Partition function of an Ising spin glass on a random graph

Spins σ = ±1 on sites a to m have H = −ΣJσσ′ over 28 bonds.
J = 1: bk, dh, dj, ik
J = −1: ae, bj, de, eh, jk, jm
J = 2: bf, dg, dl, el, fh, gj, hk
J = −2: ad, af, cl, cm, df, fi, fm, gi, gk, gl, hi
Bound ln Z at kT = 3.

Bounds are rounded outwards (lower ones down, upper ones up), and the gaps between them come from the printed numbers.

As a trial state, keep only the tree ad, bf, cl, cm, dg, el, fh, fi, fm, gi, gj, gk. Correlations multiply along it, with t₁ = tanh(1/3) = 0.3215 and t₂ = tanh(2/3) = 0.5828, so the other bonds' J⟨σσ⟩ are: ae via dgifmcl, −t₂⁸; af via dgi, 2t₂⁴; bj via fig, −t₂⁴; bk via fig, −t₂⁴; de via gifmcl, t₂⁷; df via gi, −2t₂³; dh via gif, t₂⁴; dj via g, t₂²; dl via gifmc, −2t₂⁶; eh via lcmf, t₂⁵; gl via ifmc, 2t₂⁵; hi via f, 2t₂²; hk via fig, −2t₂⁴; ik via g, t₂²; jk via g, t₂²; jm via gif, t₂⁴. Gibbs–Bogoliubov adds (5t₂² − 2t₂³ + 3t₂⁵ − 2t₂⁶ + t₂⁷ − t₂⁸)/T to 13 ln 2 + 12 ln cosh(2/3), so ln Z ≥ 11.979. Retuning the tree's correlations gives 12.161, with gj moving most, to 0.83.

If a random tree contains each bond with probability ρ, then H is the mean of tree models with couplings J/ρ, and convexity bounds ln Z from above. With the three trees
ae, bf, bk, cm, dg, dl, eh, fh, gk, ik, jk, jm
ad, bj, cl, de, dh, dj, fi, fm, gj, gl, hi, hk
af, bf, cl, cm, df, dl, el, fh, gi, gj, gk, gl
equally likely, ln Z ≤ 13 ln 2 + (10/3) ln cosh(2) + (26/3) ln cosh(1) ≤ 17.188. Weighting all spanning trees by Π|J| makes ρ = |J| times the effective resistance: it runs from about 0.23 on dh to about 0.69 on cl. The unrounded values give 17.046.

Any n sites can hold Σρ ≤ n − 1, and within that limit the best ρ evens out |J|/ρ. Taking the densest part each time, and then contracting it, gives the bonds among a, b, d, e, f, g, h, i, j, k, l, with Σ|J| = 39 for ten tree bonds; then cl, cm, fm, jm, with Σ|J| = 7 for two tree bonds. So ln Z ≤ 13 ln 2 + 10 ln cosh(13/10) + 2 ln cosh(7/6) ≤ 16.929, whatever the signs.

Splitting Z by the relative signs of some spins merges them into one, which feels the sum of their fields. Each line bounds one branch's ln Z with its own best ρ, after any constant ΣJσσ′/T among the merged spins.
a = d: field −2e − 4f + 2g + h + j + 2l; −2/3 + 12 ln 2 + 7 ln cosh(29/21) + 2 ln cosh(4/3) + 2 ln cosh(7/6) ≤ 15.4414
a = −d: field −2g − h − j − 2l; 2/3 + 12 ln 2 + 10 ln cosh(7/6) + ln cosh(1) ≤ 15.0790
a = d = l: field −2c − 4f + h + j; 11 ln 2 + ln cosh(4/3) + 6 ln cosh(11/9) + 2 ln cosh(7/6) + ln cosh(1/3) ≤ 13.1925
a = d = −l: field 2c − 4e − 4f + 4g + h + j; −4/3 + 11 ln 2 + 6 ln cosh(3/2) + 2 ln cosh(4/3) + 2 ln cosh(7/6) ≤ 13.9708
a = −d = l: field −2c + 2e − 4g − h − j; 11 ln 2 + ln cosh(4/3) + 6 ln cosh(11/9) + 2 ln cosh(7/6) + ln cosh(1) ≤ 13.5717
a = −d = −l: field 2c − 2e − h − j; 4/3 + 11 ln 2 + 6 ln cosh(10/9) + 4 ln cosh(1) ≤ 13.8182
a = d = l = m: field −4c − 6f + h; 10 ln 2 + ln cosh(2) + ln cosh(4/3) + 6 ln cosh(7/6) + ln cosh(1/3) ≤ 12.415
a = d = l = −m: field −2f + h + 2j; 10 ln 2 + 7 ln cosh(25/21) + ln cosh(1/3) ≤ 11.087
a = d = −l = m: field −4e − 6f + 4g + h; −4/3 + 10 ln 2 + ln cosh(2) + 5 ln cosh(23/15) + 2 ln cosh(7/6) ≤ 12.484
a = d = −l = −m: field 4c − 4e − 2f + 4g + h + 2j; −4/3 + 10 ln 2 + 7 ln cosh(10/7) + 2 ln cosh(4/3) ≤ 12.552
a = −d = l = m: field −4c + 2e − 2f − 4g − h − 2j; 10 ln 2 + 6 ln cosh(25/18) + 2 ln cosh(4/3) + ln cosh(1) ≤ 13.317
a = −d = l = −m: field 2e + 2f − 4g − h; 10 ln 2 + 5 ln cosh(4/3) + 2 ln cosh(7/6) + ln cosh(1) ≤ 12.035
a = −d = −l = m: field −2e − 2f − h − 2j; 4/3 + 10 ln 2 + 7 ln cosh(25/21) + ln cosh(1) ≤ 12.799
a = −d = −l = −m: field 4c − 2e + 2f − h; 4/3 + 10 ln 2 + ln cosh(4/3) + 6 ln cosh(10/9) + 2 ln cosh(1) ≤ 12.965
The table sums Z over these branches and those of further splits, giving each its own retuned tree for the lower bound. The spins are picked greedily for the upper bound, in an untimed search. Gaps are relative to ln Z − 13 ln 2, which by enumeration is 3.803.
spins merged | ln Z ≥ | ln Z ≤ | gap | time
ad | 11.997 | 15.970 | 104% | 0.1 s
adl | 12.411 | 15.066 | 70% | 0.3 s
adlm | 12.501 | 14.701 | 58% | 0.4 s
adlmi | 12.598 | 14.326 | 45% | 0.6 s
adlmik | 12.748 | 13.485 | 19% | 1 s
adlmikf | 12.785 | 13.122 | 8.9% | 2 s
adlmikfj | 12.803 | 12.956 | 4.0% | 2 s

Of twelve rings of 3 bonds, ade, adf, del, dfh, dgl and hik are frustrated; of 24 rings of 4 bonds, 14 are frustrated. Enumeration gives the levels −28 (×4), −26 (×4), −24 (×10), −22 (×44), … and ln Z = 12.814. Bethe's choice ρ = 1 gives 13.291, which the bounds already show to be too high. At other temperatures, without branching, ln Z is bounded as follows.
T | tree ≥ | exact | reweighted ≤
12 | 9.18 | 9.29 | 9.62
6 | 9.76 | 10.08 | 11.32
3/2 | 20.29 | 20.64 | 31.44
3/4 | 38.73 | 38.80 | 62.03